A correlation in the Ising model with three-spin terms on the martini lattice

The infinite martini lattice has sites A, B, C and D in each cell (x,y). The bonds are A–B, A–C, A–D(0,−1), B–C, B–D(−1,0), C–D and their translates, where a bare letter means cell 0. Each site has a spin + or −, and δᵢⱼ is 1 for equal spins and 0 otherwise. Likewise uᵢ = 1 marks a + spin, and tᵢⱼₖ = 1 three spins whose product is +. The Boltzmann weight has a factor (5/3)^δᵢⱼ for each bond and (5/2)^(tᵢⱼₖ) for each triangle of bonds. Bound ⟨tᵢⱼₖ⟩ on sites A, B and C, averaged over the lattice's symmetries, in any periodic Gibbs state.

Bounds are rounded outwards (lower ones down, upper ones up), and the gaps between them come from the printed numbers.

Averaging over lattice symmetries keeps a state Gibbs. In a Gibbs state any finite set of free sites has Boltzmann probabilities given its boundary (the Dobrushin–Lanford–Ruelle equations), but the boundary's distribution is unknown. So any quantity's average lies between its least and greatest conditional mean, and terms that average to zero by symmetry may be added to it first. The tables give these conditional means, with one boundary state for each distinct row of means, and in each ⟨X⟩ is the wanted average.

Let site 0 = A be free, with the boundary 1 = B, 2 = C, 3 = D(0,−1). Take X = t₀₁₂, Y = u₀ and V = (u₁ + u₂)/2. By symmetry ⟨Y⟩ = ⟨V⟩.
boundary | odds +:− | X | Y | V | X + (4/7)(Y − V) | X + (5/11)(Y − V)
+++ | 625:54 | 625/679 | 625/679 | 1 | 0.875 | 6605/7469
++− | 25:6 | 25/31 | 25/31 | 1 | 0.696 | 0.718
+−+ | 2:3 | 3/5 | 2/5 | 1/2 | 19/35 | 0.555
+−− | 6:25 | 25/31 | 6/31 | 1/2 | 0.631 | 0.667
−−+ | 3:2 | 3/5 | 3/5 | 0 | 0.943 | 0.873
−−− | 27:50 | 27/77 | 27/77 | 0 | 0.551 | 0.510
X + (4/7)(Y − V) is least at +−+, so ⟨X⟩ ≥ 19/35. X + (5/11)(Y − V) is greatest at +++, so ⟨X⟩ ≤ 6605/7469.

Let sites 0 = A and 1 = B be free, with the boundary 2 = C, 3 = D(0,−1), 4 = D(−1,0). Take X = t₀₁₂, Y = (u₀ + u₁)/2 and V = u₂. By symmetry ⟨Y⟩ = ⟨V⟩.
boundary | odds ++:+−:−+:−− | X | Y | V | X + (11/28)(Y − V) | X + (2/5)(Y − V)
+++ | 625:54:54:81 | 353/407 | 679/814 | 1 | 0.802 | 326/407
++− | 625:150:54:225 | 25/31 | 0.690 | 1 | 0.685 | 0.682
+−− | 25:6:6:25 | 25/31 | 1/2 | 1 | 0.610 | 0.606
−++ | 2:3:3:2 | 3/5 | 1/2 | 0 | 0.796 | 0.800
−+− | 18:75:27:50 | 3/5 | 69/170 | 0 | 0.759 | 0.762
−−− | 162:675:675:1250 | 0.4888 | 0.3030 | 0 | 0.6078 | 0.610
X + (11/28)(Y − V) is least at −−−, so ⟨X⟩ ≥ 0.6078. X + (2/5)(Y − V) is greatest at +++, so ⟨X⟩ ≤ 326/407.

Let sites 0 = D(−1,0), 1 = A and 2 = B be free, with the boundary 3 = A(−1,1), 4 = C(−1,0), 5 = C, 6 = D(0,−1). Take X = t₁₂₅, Y = u₂, V = u₅ and W = u₃. By symmetry ⟨Y⟩ = ⟨V⟩ and ⟨W⟩ = ⟨V⟩.
boundary | X | Y | V | W | X + (9/23)(Y − V) − (1/44)(W − V) | X + (17/39)(Y − V) − (1/32)(W − V)
++++ | 0.85402 | 0.79264 | 1 | 1 | 0.773 | 0.76363
+++− | 25/31 | 19/28 | 1 | 1 | 0.681 | 0.666
++−+ | 3/5 | 19/44 | 0 | 1 | 0.746 | 0.757
++−− | 525/923 | 0.4786 | 0 | 1 | 0.733 | 0.746
+−++ | 95/113 | 679/904 | 1 | 1 | 0.743 | 0.732
+−+− | 25/31 | 5/8 | 1 | 1 | 0.660 | 0.643
+−−+ | 3/5 | 3/8 | 0 | 1 | 0.724 | 0.732
+−−− | 45/83 | 279/664 | 0 | 1 | 0.684 | 0.694
−+++ | 95/113 | 679/904 | 1 | 0 | 0.766 | 0.763
−++− | 25/31 | 5/8 | 1 | 0 | 0.682 | 0.674
−+−+ | 3/5 | 3/8 | 0 | 0 | 0.747 | 0.763
−+−− | 45/83 | 279/664 | 0 | 0 | 0.707 | 0.725
−−++ | 199/241 | 679/964 | 1 | 0 | 0.733 | 0.728
−−+− | 25/31 | 25/44 | 1 | 0 | 0.660 | 0.649
−−−+ | 3/5 | 9/28 | 0 | 0 | 0.726 | 0.740
−−−− | 297/575 | 0.3639 | 0 | 0 | 0.6589 | 0.675
X + (9/23)(Y − V) − (1/44)(W − V) is least at −−−−, so ⟨X⟩ ≥ 0.6589. X + (17/39)(Y − V) − (1/32)(W − V) is greatest at ++++, so ⟨X⟩ ≤ 0.7637.

Using every such identity gives a linear program for the boundary states' probabilities. Each row below adds one set of free sites, which replaces any that it contains. Gaps are relative to |⟨tᵢⱼₖ⟩ − 1/2|, the distance from random states, which is 0.221 at the last row's midpoint.
region added | unknowns | ⟨tᵢⱼₖ⟩ ≥ | ⟨tᵢⱼₖ⟩ ≤ | gap | time
each single site | 10 | 0.668 | 0.785 | 53% | 0.01 s
A, B | 10 | 0.704 | 0.740 | 16% | <0.01 s
D(0,−1), A | 16 | 0.706 | 0.739 | 15% | 0.01 s
A, B, C | 14 | 0.714 | 0.726 | 5.4% | <0.01 s
D(−1,0), A, B | 20 | 0.7170 | 0.7249 | 3.6% | 0.01 s
D(−1,0), A, B, C | 10 | 0.7195 | 0.7224 | 1.3% | <0.01 s
D(0,−1), D(−1,0), A, B, C | 20 | 0.7202 | 0.7215 | 0.59% | 0.01 s
D(0,−1), A(1,−1), B(1,−1), A, B, C | 52 | 0.72074 | 0.72113 | 0.18% | 0.05 s
D(0,−1), A(1,−1), B(1,−1), C(1,−1), A, B, C | 40 | 0.72077 | 0.72113 | 0.16% | 0.04 s
A, B, C, D, A(1,0), B(1,0), C(1,0), A(0,1) | 56 | 0.72077 | 0.72110 | 0.15% | 0.09 s

In row 10, the range is [0.6491, 0.7717] from one region and its own symmetries alone, [0.7201, 0.7216] with identities between single sites and [0.7207, 0.7211] with those between pairs. Using translations as the only lattice symmetry gives [0.7206, 0.7212]. With the weight (5/3)^(δᵢⱼ) changed to w^(δᵢⱼ), row 10 gives [0.7143, 0.7144] at w = 6/5, [0.7148, 0.7149] at w = 4/3, [0.7803, 0.8057] at w = 5/2 and [0.8882, 0.9564] at w = 4.